Bazley against Temple for masses 1.2, 1 and 20 and charges −3/4, −1 and 20

In the 3D continuum (ħ = 1), three particles with masses 1.2, 1 and 20 and charges −3/4, −1 and 20 have
H = 5p₁²/12 + p₂²/2 + p₃²/40 + 3/(4r₁₂) − 15/r₁₃ − 20/r₂₃.
E is the bottom of the spectrum at zero total momentum.

Final and intermediate bounds are rounded outwards (lower ones down, upper ones up), with the masses around a fixed centre rounded up. Gaps come from the printed bounds.

1. Bazley's projection. Dropping p₃²/40 leaves the masses 1.2 and 1 around a fixed centre. Without 3/(4r₁₂) the ground state is exp(−18r₁₃ − 20r₂₃), at −135 − 200 = −335, and the next level is 405/4 higher. That alone gives E ≥ −335. The bare ground state has ⟨r₁₂⟩ = 3/36 + 3/40 − (3·18² + 7·18·20 + 3·20²)/(2·38³) ≤ 0.1156, so by Cauchy–Schwarz 3/(4r₁₂) is at least (3/4)/0.1156 times its projector. That lifts this one state and leaves the next level where it is.
E ≥ −335 + min((3/4)/0.1156, 405/4) = −94940/289 ≥ −328.513. It also shows that H's second level is at least −233.75.

2. Unscreened exponents. For ψ = exp(−17r₁₃ − 19r₂₃),
Hψ/ψ = −1903/6 + 1/(60r₁₃) − 0.05/r₂₃ + 3/(4r₁₂) − 16.15·cos θ, with θ the angle at 3.
1/r₁₃ has mean and standard deviation 17, and 1/r₂₃ has 19; cos θ has mean 0 and variance 1/3. These are independent. Particle 2's cloud has the potential 1/r − (19 + 1/r)e^(−38r), and ⟨1/r₁₂²⟩ = ∫k dk/((1 + k²/1156)(1 + k²/1444))².
⟨1/r₁₂⟩ = 17·19·(17² + 3·17·19 + 19²)/36³ ≈ 11.20835
⟨1/r₁₂²⟩ = 2·323²·650/72² − 8·323⁴·ln(19/17)/72³ ≈ 214.5362, so Var(1/r₁₂) ≈ 88.909
⟨1/(r₁₂r₁₃)⟩ = 17²·19·55/36² ≈ 233.0285, so their covariance is about 42.487
⟨1/(r₁₂r₂₃)⟩ = 19²·17·53/36² ≈ 250.9730, so their covariance is about 38.014
⟨cos θ/r₁₂⟩ = 323²/36³ ≈ 2.2361
H's mean is −1903/6 + (1/60)·17 − 0.05·19 + (3/4)·11.20835, between −309.428 and −309.427, so E ≤ −309.427. Its variance, about ((1/60)·17)² + (0.05·19)² + 16.15²/3 + (9/16)·88.909 + 0.025·42.487 − 0.075·38.014 − 24.225·2.2361, is at most 81.98.
Temple's inequality, mean − variance/(second level − mean), gives E ≥ −309.428 − 81.98/(309.427 − 233.75) ≥ −310.512.

3. Screened exponents. For ψ = exp(−16.7r₁₃ − 19r₂₃),
Hψ/ψ = −3752417/12000 − 149/(600r₁₃) − 0.05/r₂₃ + 3/(4r₁₂) − 15.865·cos θ.
1/r₁₃ has mean and standard deviation 16.7, and 1/r₂₃ has 19.
⟨1/r₁₂⟩ = 16.7·19·(16.7² + 3·16.7·19 + 19²)/35.7³ ≈ 11.10072
⟨1/r₁₂²⟩ = 2·317.3²·639.89/82.11² − 8·317.3⁴·ln(19/16.7)/82.11³ ≈ 210.4803, so Var(1/r₁₂) ≈ 87.2543
⟨1/(r₁₂r₁₃)⟩ = 16.7²·19·54.7/35.7² ≈ 227.4246, so their covariance is about 42.0426
⟨1/(r₁₂r₂₃)⟩ = 19²·16.7·52.4/35.7² ≈ 247.8669, so their covariance is about 36.9532
⟨cos θ/r₁₂⟩ = 317.3²/35.7³ ≈ 2.21277
H's mean is −3752417/12000 − (149/600)·16.7 − 0.05·19 + (3/4)·11.10072, between −309.474 and −309.473, so E ≤ −309.473. Its variance, about ((149/600)·16.7)² + (0.05·19)² + 15.865²/3 + (9/16)·87.2543 − 0.3725·42.0426 − 0.075·36.9532 − 23.7975·2.21277, is at most 80.00.
Temple's inequality gives E ≥ −309.474 − 80.00/(309.473 − 233.75) ≥ −310.531.

4. Retuned exponents, aimed at Temple's bound. For ψ = exp(−16.9r₁₃ − 19r₂₃),
Hψ/ψ = −3788033/12000 − 43/(600r₁₃) − 0.05/r₂₃ + 3/(4r₁₂) − 16.055·cos θ.
1/r₁₃ has mean and standard deviation 16.9, and 1/r₂₃ has 19.
⟨1/r₁₂⟩ = 16.9·19·(16.9² + 3·16.9·19 + 19²)/35.9³ ≈ 11.17271
⟨1/r₁₂²⟩ = 2·321.1²·646.61/75.39² − 8·321.1⁴·ln(19/16.9)/75.39³ ≈ 213.1881, so Var(1/r₁₂) ≈ 88.359
⟨1/(r₁₂r₁₃)⟩ = 16.9²·19·54.9/35.9² ≈ 231.1588, so their covariance is about 42.340
⟨1/(r₁₂r₂₃)⟩ = 19²·16.9·52.8/35.9² ≈ 249.9418, so their covariance is about 37.660
⟨cos θ/r₁₂⟩ = 321.1²/35.9³ ≈ 2.2284
H's mean is −3788033/12000 − (43/600)·16.9 − 0.05·19 + (3/4)·11.17271, between −309.452 and −309.451, so E ≤ −309.451. Its variance, about ((43/600)·16.9)² + (0.05·19)² + 16.055²/3 + (9/16)·88.359 − 0.1075·42.340 − 0.075·37.660 − 24.0825·2.2284, is at most 76.96.
Temple's inequality gives E ≥ −309.452 − 76.96/(309.451 − 233.75) ≥ −310.469.

Result: −310.469 ≤ E ≤ −309.473. Relative to the trial state's total binding, 309.473, the gaps are 8.2% (no repulsion), 6.2% (Bazley), 0.34% (Temple, unscreened exponents), 0.34% (Temple, screened exponents) and 0.32% (Temple, retuned exponents). A large basis gives −309.592 (uncertified), 0.877 above the lower bound and 0.119 below the upper. By Eckart's inequality, the ground state's weight in exp(−16.7r₁₃ − 19r₂₃) is at least (309.473 − 233.75)/(310.469 − 233.75) ≥ 0.987.

Second case. Three particles with masses 1.2, 1 and 20 and charges −3/2, −1 and 20 have
H = 5p₁²/12 + p₂²/2 + p₃²/40 + 3/(2r₁₂) − 30/r₁₃ − 20/r₂₃.

1. Bazley's projection. Since p₃² = (p₁ + p₂)² = 0.4p₁² − 2p₂²/3 + (5/3)(0.6p₁ + p₂)², the kinetic energy is at least that of masses 1.18 and 1.04 around a fixed centre. Without 3/(2r₁₂) the ground state is exp(−35.4r₁₃ − 20.8r₂₃), at −531 − 208 = −739, and the next level is 156 higher. That alone gives E ≥ −739. The bare ground state has ⟨r₁₂⟩ = 3/70.8 + 3/41.6 − (3·35.4² + 7·35.4·20.8 + 3·20.8²)/(2·56.2³) ≤ 0.08573, so by Cauchy–Schwarz 3/(2r₁₂) is at least (3/2)/0.08573 times its projector.
E ≥ −739 + min((3/2)/0.08573, 156) ≥ −721.51. It also shows that H's second level is at least −583.

2. Unscreened exponents. For ψ = exp(−34r₁₃ − 19r₂₃),
Hψ/ψ = −84011/120 + 1/(30r₁₃) − 0.05/r₂₃ + 3/(2r₁₂) − 32.3·cos θ, with θ the angle at 3.
1/r₁₃ has mean and standard deviation 34, and 1/r₂₃ has 19; cos θ has mean 0 and variance 1/3. These are independent. Particle 2's cloud has the potential 1/r − (19 + 1/r)e^(−38r), and ⟨1/r₁₂²⟩ = ∫k dk/((1 + k²/4624)(1 + k²/1444))².
⟨1/r₁₂⟩ = 34·19·(34² + 3·34·19 + 19²)/53³ ≈ 14.99177
⟨1/r₁₂²⟩ = 2·646²·1517/795² − 8·646⁴·ln(34/19)/795³ ≈ 389.7491, so Var(1/r₁₂) ≈ 165.00
⟨1/(r₁₂r₁₃)⟩ = 34²·19·72/53² ≈ 562.9790, so their covariance is about 53.259
⟨1/(r₁₂r₂₃)⟩ = 19²·34·87/53² ≈ 380.1488, so their covariance is about 95.305
⟨cos θ/r₁₂⟩ = 646²/53³ ≈ 2.8031
H's mean is −84011/120 + (1/30)·34 − 0.05·19 + (3/2)·14.99177, between −677.43 and −677.42, so E ≤ −677.42. Its variance, about ((1/30)·34)² + (0.05·19)² + 32.3²/3 + (9/4)·165.00 + 0.1·53.259 − 0.15·95.305 − 96.9·2.8031, is at most 440.7.
Temple's inequality, mean − variance/(second level − mean), gives E ≥ −677.43 − 440.7/(677.42 − 583) ≥ −682.10.

3. Screened exponents. For ψ = exp(−33.7r₁₃ − 18r₂₃),
Hψ/ψ = −8060357/12000 − 139/(600r₁₃) − 1.1/r₂₃ + 3/(2r₁₂) − 30.33·cos θ.
1/r₁₃ has mean and standard deviation 33.7, and 1/r₂₃ has 18.
⟨1/r₁₂⟩ = 33.7·18·(33.7² + 3·33.7·18 + 18²)/51.7³ ≈ 14.39584
⟨1/r₁₂²⟩ = 2·606.6²·1459.69/811.69² − 8·606.6⁴·ln(33.7/18)/811.69³ ≈ 360.2440, so Var(1/r₁₂) ≈ 153.00
⟨1/(r₁₂r₁₃)⟩ = 33.7²·18·69.7/51.7² ≈ 533.0697, so their covariance is about 47.930
⟨1/(r₁₂r₂₃)⟩ = 18²·33.7·85.4/51.7² ≈ 348.8604, so their covariance is about 89.735
⟨cos θ/r₁₂⟩ = 606.6²/51.7³ ≈ 2.6628
H's mean is −8060357/12000 − (139/600)·33.7 − 1.1·18 + (3/2)·14.39584, between −677.71 and −677.70, so E ≤ −677.70. Its variance, about ((139/600)·33.7)² + (1.1·18)² + 30.33²/3 + (9/4)·153.00 − 0.695·47.930 − 3.3·89.735 − 90.99·2.6628, is at most 532.2.
Temple's inequality gives E ≥ −677.71 − 532.2/(677.70 − 583) ≥ −683.33.

4. Retuned exponents, aimed at Temple's bound. For ψ = exp(−33.9r₁₃ − 18.7r₂₃),
Hψ/ψ = −691.155 − 0.055/r₁₃ − 0.365/r₂₃ + 3/(2r₁₂) − 31.6965·cos θ.
1/r₁₃ has mean and standard deviation 33.9, and 1/r₂₃ has 18.7.
⟨1/r₁₂⟩ = 33.9·18.7·(33.9² + 3·33.9·18.7 + 18.7²)/52.6³ ≈ 14.81328
⟨1/r₁₂²⟩ = 2·633.93²·1498.9/799.52² − 8·633.93⁴·ln(33.9/18.7)/799.52³ ≈ 380.7806, so Var(1/r₁₂) ≈ 161.35
⟨1/(r₁₂r₁₃)⟩ = 33.9²·18.7·71.3/52.6² ≈ 553.8078, so their covariance is about 51.638
⟨1/(r₁₂r₂₃)⟩ = 18.7²·33.9·86.5/52.6² ≈ 370.6189, so their covariance is about 93.611
⟨cos θ/r₁₂⟩ = 633.93²/52.6³ ≈ 2.7614
H's mean is −691.155 − 0.055·33.9 − 0.365·18.7 + (3/2)·14.81328, between −677.63 and −677.62, so E ≤ −677.62. Its variance, about (0.055·33.9)² + (0.365·18.7)² + 31.6965²/3 + (9/4)·161.35 − 0.165·51.638 − 1.095·93.611 − 95.0895·2.7614, is at most 374.4.
Temple's inequality gives E ≥ −677.63 − 374.4/(677.62 − 583) ≥ −681.59.

Result: −681.59 ≤ E ≤ −677.70. Relative to the trial state's total binding, 677.70, the gaps are 9.0% (no repulsion), 6.5% (Bazley), 0.65% (Temple, unscreened exponents), 0.83% (Temple, screened exponents) and 0.57% (Temple, retuned exponents). A large basis gives −677.94 (uncertified). By Eckart's inequality, the ground state's weight in exp(−33.7r₁₃ − 18r₂₃) is at least (677.70 − 583)/(681.59 − 583) ≥ 0.960.